How much charge puts BLi⁷⁺'s 4fφ level at −1.125?

An electron in ℝ³ has H = −½Δ − λ(5/r_A + 3/r_B) in atomic units, with A and B fixed 2 apart. 4fφ is the lowest level with axial angular momentum 3. We enclose the coupling λ at which its energy is −1.125.

Bounds are rounded outwards (lower ones down, upper ones up), and the denominator ⟨P·WP⟩ is rounded down. Gaps come from the printed bounds.

Put ξ = (r_A+r_B)/2, η = (r_B−r_A)/2 and ψ = (x+iy)³e^(−1.5ξ)P(ξ,η), with AB along z. Times 2r_Ar_B, the equation becomes LP = λWP, with W = 16ξ + 4η ≥ 12 and
LP = −(ξ²−1)(P_ξξ − 3P_ξ) − 8ξ(P_ξ − 1.5P) − (1−η²)(P_ηη − 2.25P) + 8ηP_η.
L is symmetric for the weight [(ξ²−1)(1−η²)]³e^(−3ξ), under which ξ and η are independent, with ⟨ξ⟩ = 392/141, ⟨ξ²⟩ = 3559/423, ⟨ξ³⟩ = 3904/141, ⟨ξ⁴⟩ = 41815/423, ⟨η²⟩ = 1/9, ⟨η⁴⟩ = 1/33, ⟨η⁶⟩ = 5/429 and ⟨η⁸⟩ = 7/1287.

λ is the lowest eigenvalue of this problem, and Temple's bound needs a floor ρ under the second. The values of 1/λ are the eigenvalues of the attraction relative to −½Δ + 1.125. For one charge Z they are (2/3)Z times 1/4 (once), 1/5, 1/6, …, from hydrogen's levels at m = 3. By Weyl's inequality, the sum's second is at most A's second plus B's first. So 1/λ₂ ≤ (10/3)(1/5) + (2)(1/4), and ρ = 6/7 will do. Adding the two top ones already gives λ ≥ 3/4.

L acts as
L(1) = 2.25 + 12ξ − 2.25η²,
L(η) = 10.25η + 12ξη − 2.25η³,
L(ξ) = −3 − 5.75ξ + 15ξ² − 2.25ξη²,
L(η²) = −2 + 20.25η² + 12ξη² − 2.25η⁴,
so P = 13 + ξ + 6η + 3η² has LP = 20.25 + 150.25ξ + 61.5η + 15ξ² + 72ξη + 31.5η² + 33.75ξη² − 13.5η³ − 6.75η⁴ and WP = 208ξ + 52η + 16ξ² + 100ξη + 24η² + 48ξη² + 12η³.
Then ⟨P·LP⟩/⟨P·WP⟩ ≈ 9660.306/12214.45, the mean, is between 0.79089 and 0.7909, so λ ≤ 0.7909. The residual f = LP − 0.79WP is
20.25 − 14.07ξ + 20.42η + 2.36ξ² − 7ξη + 12.54η² − 4.17ξη² − 22.98η³ − 6.75η⁴.
Averaged over η, f² is about 485.294 − 646.581ξ + 318.166ξ² − 68.5973ξ³ + 5.56960ξ⁴, and its exact coefficients give ⟨f²⟩ ≤ 16.0. The variance is at most ⟨f²/W⟩/⟨P·WP⟩, and W ≥ 12 puts that under 16.0/(12×12214.45) ≤ 0.000110. Temple's bound, mean − variance/(ρ − mean), is λ ≥ 0.79089 − 0.000110/(6/7 − 0.7909) ≥ 0.7892.

Goerisch's device recovers what W ≥ 12 wastes: for any polynomial w, ⟨f²/W⟩ ≤ 2⟨fw⟩ − ⟨Ww²⟩ + ⟨(f−Ww)²⟩/12. From 1.34 at w = 0, the best w of degrees (0,1) in ξ and η gives 0.917 (λ ≥ 0.78975), (1,2) gives 0.720 (λ ≥ 0.79000), (1,4) gives 0.615 (λ ≥ 0.79012), (2,6) gives 0.363 (λ ≥ 0.79044) and (4,8) gives 0.310 (λ ≥ 0.79050).

At w = 0, dropping any term but the 13 from 13 + ξ + 6η + 3η² leaves [0.757, 0.795] without 6η, [0.7829, 0.7915] without ξ and [0.7840, 0.7912] without 3η².

Lehmann's method maximizes Temple's bound over all P of given degrees in ξ and η, still with ρ = 6/7. The small w has the same degrees as P, and the large w, which the gap refers to, one more in ξ and two more in η. Each row raises whichever degree turns out to help more.
degrees | λ ≥ (small w) | λ ≥ (large w) | λ ≤ | gap/λ | time
(0,0) | 0.749 | 0.780 | 0.795 | 1.9% | 2 ms
(0,1) | 0.7782 | 0.7868 | 0.7918 | 0.63% | 3 ms
(1,1) | 0.7856 | 0.7892 | 0.7912 | 0.25% | 6 ms
(1,2) | 0.79012 | 0.79054 | 0.79084 | 0.038% | 10 ms
(2,2) | 0.790539 | 0.790718 | 0.790812 | 0.012% | 20 ms
(2,3) | 0.790735 | 0.790773 | 0.790805 | 0.0040% | 40 ms
(3,3) | 0.7907860 | 0.7907962 | 0.7908033 | 0.00090% | 60 ms
(4,3) | 0.7907939 | 0.7907999 | 0.7908031 | 0.00040% | 0.1 s
(4,4) | 0.7908008 | 0.7908018 | 0.7908029 | 0.00014% | 0.2 s

By scaling, charges 5 and 3 at the distance 2λ have the energy (−1.125)/λ². By the virial theorem, distance times energy falls as they part, so BLi⁷⁺ at 2 has 4fφ below (−1.125)/0.790803 ≤ −1.422.